Two electrons in a tilted lattice of three wells, in one dimension

Two electrons (ħ = m = 1) move in the continuum between hard walls at x = ±3, in the potential v(x) = −0.5 cos(πx) + 0.5x. They have the softened Coulomb repulsion w(r) = 2/√(r² + 0.0625). E is the lowest singlet, and E′ the lowest triplet.

Bounds, including those on w, one-electron levels and Onsager's cost, are rounded outwards (lower ones down, upper ones up). Gaps come from the printed numbers.

The lowest one-electron levels are:
orbital | free wavenumber | energy to first order in v | certified at least
1 | (1/6)π | 0.137 + 0 | −0.418
2 | (1/3)π | 0.548 + 0 | 0.413
3 | (1/2)π | 1.234 − 0.250 | 1.359
4 | (2/3)π | 2.193 + 0 | 2.178
Dropping w gives E ≥ −2 × 0.418 = −0.836, and w ≥ w(6) ≥ 0.333 raises that to −0.503.

Onsager: w is positive definite, so the two electrons with countercharges 0.5 and 0.5 at −2 and 0.25 have energy ≥ 0, self-terms included. In place of their repulsion, v gains 0.5w(|x + 2|) + 0.5w(|x − 0.25|), at a cost of ½(2 + 0.5² + 0.5²)w(0) + 0.25w(2.25) ≤ 10.221. The new levels give E ≥ 2 × 2.197 − 10.221 = −5.827, worse than dropping w.

A preliminary trial state gives E ≤ 1.07. Bazley's inequality w ≥ P[P(w + c)⁻¹P]⁻¹P − c holds for any projection P and shift c > 0. If P keeps the orbital products with energy under the cutoff 1.07 + c, all others stay at or above 1.07, and a finite matrix gives the bound. For the orbitals (1,1) alone, ⟨w⟩ ≈ 3.736 would become 1/0.31404 − 0.5 ≈ 2.684 at c = 0.5. The cutoff 1.57 keeps (1,1), (1,2), (1,3) and (2,2), where 1/(w + 0.5) ≈ [[0.314, −0.101, 0.013, −0.082], [−0.101, 0.455, −0.166, 0.112], [0.013, −0.166, 0.719, −0.051], [−0.082, 0.112, −0.051, 0.419]]. From unrounded entries and orbital energies, H becomes [[2.207, 0.707, 0.137, 0.521], [0.707, 2.183, 0.573, −0.511], [0.137, 0.573, 1.967, 0.058], [0.521, −0.511, 0.058, 2.959]], which gives 1.062. The final trial state's main configurations in the first eight orbitals have these uncertified weights.
orbitals | energy | in that matrix's lowest state | in the final trial state
(1,2) | −0.418 + 0.413 = −0.005 | 0.4634 | 0.4691
(1,1) | −2 × 0.418 = −0.836 | 0.2818 | 0.2595
(1,3) | −0.418 + 1.359 = 0.941 | 0.1388 | 0.1473
(2,2) | 2 × 0.413 = 0.826 | 0.1160 | 0.1142
(1,4) | −0.418 + 2.178 = 1.760 | left out | 0.0070
(2,4) | 0.413 + 2.178 = 2.591 | left out | 0.0011
(2,3) | 0.413 + 1.359 = 1.772 | left out | 0.0011
all others | – | under 0.0005 | 0.0007

Rayleigh–Ritz gives upper bounds, and gaps are relative to w's effect, 1.91.
c | cutoff | states | lower | upper | gap | time
0.5 | 1.57 | 4 | 1.062 | 1.095 | 1.7% | 20 ms
3 | 4.07 | 11 | 1.0688 | 1.0713 | 0.13% | 20 ms
10 | 11.07 | 31 | 1.06968 | 1.07015 | 0.025% | 20 ms
30 | 31.07 | 87 | 1.069854 | 1.069903 | 0.0026% | 30 ms
At the fixed cutoff 11.07, c = 0.5 gives 1.06862, c = 5 gives 1.06943, c = 10 gives 1.06968 and c = 11 gives only the omitted states' 11.07 − 11 = 0.07. Altogether 1.069854 ≤ E ≤ 1.069903.

The same method encloses the other state.
state | bound without w | main orbitals and weight | lower | upper | minus E
lowest triplet | −0.005 | (1,2), 87% | 1.098963 | 1.098995 | [0.029060, 0.029141]

Other repulsions give:
w | E | E′ − E
0.2/√(r² + 0.0625) | [−0.48256, −0.48249] | [0.60445, 0.60453]
0.5/√(r² + 0.0625) | [−0.04636, −0.04615] | [0.34964, 0.34988]
1/√(r² + 0.0625) | [0.44946, 0.44964] | [0.13845, 0.13867]
3/√(r² + 0.0625) | [1.53761, 1.53763] | [0.00735, 0.00740]